Contact forces on a line: energy bounds for AABBC with masses 1 : 1 : 1

Particles on a continuous line, at zero total momentum, have H = Σpᵢ²/2mᵢ − Σgᵢⱼ δ(xᵢ − xⱼ), with ħ = 1, masses m_A = 1, m_B = 1 and m_C = 1, and couplings g_AA = 1, g_AB = 2, g_AC = 2, g_BB = 1 and g_BC = 1. Like particles are bosons. Bound the bottom E of the spectrum of AABBC, and test its stability.

Bounds given as decimals are rounded outwards (lower ones down, upper ones up), and decimal values of ε down. Percentages come from the printed numbers.

Pairs. If the kinetic energy is shared out as Σaᵢⱼpᵢⱼ², with pᵢⱼ conjugate to xᵢ − xⱼ, each attractive pair contributes at least −g²/4a. With μ the reduced mass, the naive a = 1/(8μ) drops the pairs' overall motion, and Hall and Post's a = (mᵢ + mⱼ)/(2μΣm) does not. Their optimized version also mixes spectators' momenta into each pᵢⱼ (particles are numbered alphabetically). Percentages are gaps to the best upper bound, relative to its size.
The attractive pairs AA, AB, AC, BB and BC get a = (1/4, 1/4, 1/4, 1/4, 1/4) and E ≥ −1 + 4 × (−4) + 2 × (−4) − 1 + 2 × (−1) = −28 (115%), or a = (2/5, 2/5, 2/5, 2/5, 2/5) and E ≥ −5/8 + 4 × (−5/2) + 2 × (−5/2) − 5/8 + 2 × (−5/8) = −35/2 (34%). With p₁₂ = (p₁ − p₂)/2, p₁₃ = (p₁ − p₃)/2 + (1/16)(p₄ + p₅), p₁₅ = (p₁ − p₅)/2 + (1/16)(p₃ + p₄), p₃₄ = (p₃ − p₄)/2 and p₃₅ = (p₃ − p₅)/2, the shares can be a = (0.2592, 0.4938, 0.4938, 0.2500, 0.2500), rounded down, and E ≥ −16.12 (24%).

Orderings. Cut space into the orderings of the particles, and split each contact's g into shares y and y′ for the two orderings that meet there. In one ordering, give the particles numbers u that step up by y from left to right. Completing the squares |∂ᵢΨ + 2mᵢuᵢΨ|², with Σmu shifted to 0, absorbs those shares and leaves the energy ε = −2[Σmu² − (Σmu)²/Σm], so E ≥ min ε. One choice is y = g/2. Another is Barta's, 2mᵢuᵢ = −∂ᵢ ln ψ for ψ = exp(−Σκᵢⱼ|xᵢ − xⱼ|) with κ = μg, and then ε is ψ's local energy. Mirror images are counted together.
Here κ = 1/2 (AA), 1 (AB), 1 (AC), 1/2 (BB) and 1/2 (BC).
ordering | ε for y = g/2 | 2mu from ψ | its ε
AABBC | −43/5 | −7/2, −5/2, 1, 2, 3 | −65/4
AABCB | −43/5 | −7/2, −5/2, 1, 2, 3 | −65/4
AACBB | −43/5 | −7/2, −5/2, 1, 2, 3 | −65/4
ABABC | −82/5 | −7/2, −1, −1/2, 2, 3 | −53/4
ABACB | −82/5 | −7/2, −1, −1/2, 2, 3 | −53/4
ABBAC | −73/5 | −7/2, −1, 0, 3/2, 3 | −49/4
ABBCA | −10 | −7/2, −1, 0, 1, 7/2 | −53/4
ABCAB | −73/5 | −7/2, −1, 0, 3/2, 3 | −49/4
ABCBA | −10 | −7/2, −1, 0, 1, 7/2 | −53/4
ACABB | −82/5 | −7/2, −1, −1/2, 2, 3 | −53/4
ACBAB | −73/5 | −7/2, −1, 0, 3/2, 3 | −49/4
BAABC | −57/5 | −3, −3/2, −1/2, 2, 3 | −49/4
BAACB | −57/5 | −3, −3/2, −1/2, 2, 3 | −49/4
BABAC | −20 | −3, −3/2, 0, 3/2, 3 | −45/4
BACAB | −20 | −3, −3/2, 0, 3/2, 3 | −45/4
BBAAC | −57/5 | −3, −2, 1/2, 3/2, 3 | −49/4
Halving is limited by BABAC, where u = (0, 1, 2, 3, 4) and E ≥ −2[30 − 10²/5] = −20 (53%). Barta's choice is limited by AABBC, and gives E ≥ −65/4 (25%).

Best shares. Maximizing min ε, with y + y′ ≥ g at each contact, is a convex problem, whose solution is rounded here. The last column compares its multipliers with the orderings' probabilities in the best one-term trial state, each rounded so that they add up to 1.
ordering | y | ε | probability
AABBC | 0.5, 1.469, 0.5, 0.5 | −13.07 | 0.059 / 0.053
AABCB | 0.5, 1.469, 0.5, 0.5 | −13.07 | 0.059 / 0.053
AACBB | 0.5, 1.469, 0.5, 0.5 | −13.07 | 0.059 / 0.053
ABABC | 1.065, 0.531, 1.1, 0.5 | −13.07 | 0.067 / 0.066
ABACB | 1.065, 0.531, 1.1, 0.5 | −13.07 | 0.067 / 0.066
ABBAC | 1.156, 0.5, 0.9, 0.763 | −13.07 | 0.069 / 0.071
ABBCA | 1.237, 0.5, 0.5, 1.237 | −13.07 | 0.063 / 0.065
ABCAB | 1.156, 0.5, 0.9, 0.763 | −13.07 | 0.069 / 0.071
ABCBA | 1.237, 0.5, 0.5, 1.237 | −13.07 | 0.031 / 0.032
ACABB | 1.065, 0.531, 1.1, 0.5 | −13.07 | 0.067 / 0.066
ACBAB | 1.156, 0.5, 0.9, 0.763 | −13.07 | 0.069 / 0.071
BAABC | 0.935, 0.5, 1.216, 0.5 | −13.07 | 0.070 / 0.072
BAACB | 0.935, 0.5, 1.216, 0.5 | −13.07 | 0.070 / 0.072
BABAC | 0.844, 0.784, 0.784, 0.844 | −13.07 | 0.074 / 0.078
BACAB | 0.844, 0.784, 0.784, 0.844 | −13.07 | 0.037 / 0.039
BBAAC | 0.5, 1.216, 0.5, 0.935 | −13.07 | 0.070 / 0.072
So E ≥ −13.07, and with six decimals in y, E ≥ −13.068 (0.21%, 0.1 s).

Upper bounds. The state exp(−Σ c × gap between neighbours) is continuous if each rate c depends only on the two groups that the gap separates, and an ordering then has weight Π1/c, as does its mirror image.
Barta's ψ has c = 7/2 (A|ABBC), 3 (B|AABC), 3 (C|AABB), 6 (AA|BBC), 9/2 (AB|ABC), 9/2 (AC|ABB), 5 (BB|AAC) and 5 (BC|AAB), and the weighted mean of its ε gives E ≤ −12.99. Rates (3.4, 3.1, 3.1, 5.7, 4.6, 4.6, 5, 5) give −13.024, and a sum of six such terms gives −13.040 (12 s).

Result. The same method bounds the fragments, whose energies are the break-up thresholds. For the whole cluster, −13.068 ≤ E ≤ −13.040. The thresholds obey E(AABB) ≥ −7.084, E(AABC) ≥ −7.084, E(ABBC) ≥ −5.861 and E(ABB) + E(AC) ≥ −3.873, and the rest are no lower than the last, so AABBC is stable by at least 5.9.